Proving the ground-state spin of a seven-site cluster with nine bonds as the repulsion varies

The seven sites have one orbital each, and the nine bonds are 1–2–3–4, 6–7, 1–3, 2–4, 2–5, 3–5 and 3–6. The Hamiltonian is H = −t Σ hᵢⱼ + Σ εᵢnᵢ + U Σ nᵢ↑nᵢ↓, where hᵢⱼ = Σσ (c†ᵢσ cⱼσ + h.c.) hops along a bond. Here t = 1, so energies are in units of t. The site energy εᵢ is 2 on sites 1, 4 and 5, and 0 elsewhere.

E(S) is the finite model's lowest energy with eight electrons and total spin S. Which spin is lowest at each point of 0.25 ≤ U ≤ 24?

Lower bounds are rounded down, intervals where the spin is proved are rounded inwards, and those that contain a crossing outwards. Percentages come from the printed intervals.

The one-electron levels are −2.562, −1, 0.586, 1.562, 2 (twice) and 3.414, so eight free electrons close a shell below a gap of 0.438. Values on a grid prove nothing in between, but each E is a minimum of functions linear in U, and so is concave. It therefore lies above the chord through any two lower bounds, between their points, and below the straight line ⟨H(U)⟩ of any one trial state, whose slope is that state's number of doubly occupied sites. The lower bounds below come from verified Cholesky factorizations (the numbers of multiplets are 490 for S = 0, 588 for S = 1 and 140 for S = 2; 2.3 s in all), and the lines from the lowest state at each point, rounded upwards.

U | E(0) ≥ | line above E(0) | E(1) ≥ | line above E(1) | E(2) ≥ | line above E(2) | other spins ≥
0.25 | −1.9501 | −2.8244 + 3.4979U | −1.7184 | −2.3871 + 2.6753U | −0.5188 | −0.9742 + 1.8221U | 3.6884
2 | 2.3234 | −1.5009 + 1.9122U | 1.9836 | −1.642 + 1.8129U | 2.5747 | −0.8287 + 1.7018U | 5.4384
4 | 5.6010 | −0.1531 + 1.4386U | 5.3051 | −0.7525 + 1.5145U | 5.7597 | −0.0974 + 1.4644U | 7.4384
6 | 8.3094 | 0.6323 + 1.2796U | 8.1055 | 0.2741 + 1.3053U | 8.4040 | 1.2032 + 1.2002U | 9.4384
8 | 10.7175 | 1.7067 + 1.1264U | 10.5880 | 1.0793 + 1.1886U | 10.6823 | 1.8972 + 1.0982U | 11.4384
10 | 12.9216 | 2.101 + 1.0821U | 12.8157 | 2.0992 + 1.0717U | 12.8367 | 2.2265 + 1.0611U | 13.4384
12 | 15.0575 | 2.3874 + 1.0559U | 14.9372 | 2.3205 + 1.0514U | 14.9380 | 2.4323 + 1.0422U | 15.4384
13 | 16.1085 | 2.5052 + 1.0465U | 15.9849 | 2.4091 + 1.0444U | 15.9769 | 2.5105 + 1.0359U | 16.4384
16 | 19.2164 | 2.7746 + 1.0277U | 19.0942 | 2.615 + 1.03U | 19.0643 | 2.6859 + 1.0237U | 19.4384
24 | 27.3521 | 3.0992 + 1.0106U | 27.2564 | 2.9275 + 1.0138U | 27.1903 | 2.9392 + 1.0105U | 27.4384

The lines above E(2) from U = 16 and 24 meet at U ≈ 19.1894, at a height of 22.3301. The nearest rival chord, under E(1), is at 22.3483 there and clears both ends too, so S = 2 on that whole interval. Between U = 0.25 and 2, the chord under E(1) minus the line −2.8244 + 3.4979U above E(0) goes from 0.231525 to −2.1878, which gives S = 0 from 0.25 up to 0.41. Between U = 2 and 0.25, the chord under E(0) minus the line −1.642 + 1.8129U above E(1) goes from 0.3396 to −0.761325, which gives S = 1 from 2 down to 1.47. Between U = 13 and 12, the chord under E(1) minus the line 2.5105 + 1.0359U above E(2) goes from 0.0077 to −0.0041, which gives S = 2 from 13 down to 12.348. The points were chosen one at a time, each near the middle of a long stretch that was still open. Using every interval's chords and the lines from its two ends, they decide this much:

point added | proved | share of the range left open
0.25 and 24 | S = 0 on (0.25, 0.35); S = 2 on (23.69, 24) | 98%
12 | S = 0 on (0.25, 0.36); S = 1 on (12, 12.02); S = 2 on (19.96, 24) | 82%
8 | S = 0 on (0.25, 0.37); S = 1 on (7.71, 8.75) and (11.95, 12.02); S = 2 on (19.96, 24) | 78%
16 | S = 0 on (0.25, 0.37); S = 1 on (7.71, 8.75) and (11.95, 12.03); S = 2 on (14.13, 24) | 53%
4 | S = 0 on (0.25, 0.39); S = 1 on (3.41, 5.25), (6.58, 8.75) and (11.95, 12.03); S = 2 on (14.13, 24) | 41%
10 | S = 0 on (0.25, 0.39); S = 1 on (3.41, 5.25) and (6.58, 12.03); S = 2 on (14.13, 24) | 27%
2 | S = 0 on (0.25, 0.41); S = 1 on (1.47, 5.25) and (6.58, 12.03); S = 2 on (14.13, 24) | 19%
13 | S = 0 on (0.25, 0.41); S = 1 on (1.47, 5.25) and (6.58, 12.05); S = 2 on (12.28, 24) | 11%
6 | S = 0 on (0.25, 0.41); S = 1 on (1.47, 12.05); S = 2 on (12.28, 24) | 5.4%

The singlet and the triplet cross somewhere in 0.41 ≤ U ≤ 1.47. At U = 0.25 their lines' slopes are 3.4979 and 2.6753, so raising U favours the triplet. The triplet and the quintet cross somewhere in 12.05 ≤ U ≤ 12.28. At U = 12 their lines' slopes are 1.0514 and 1.0422, so raising U favours the quintet.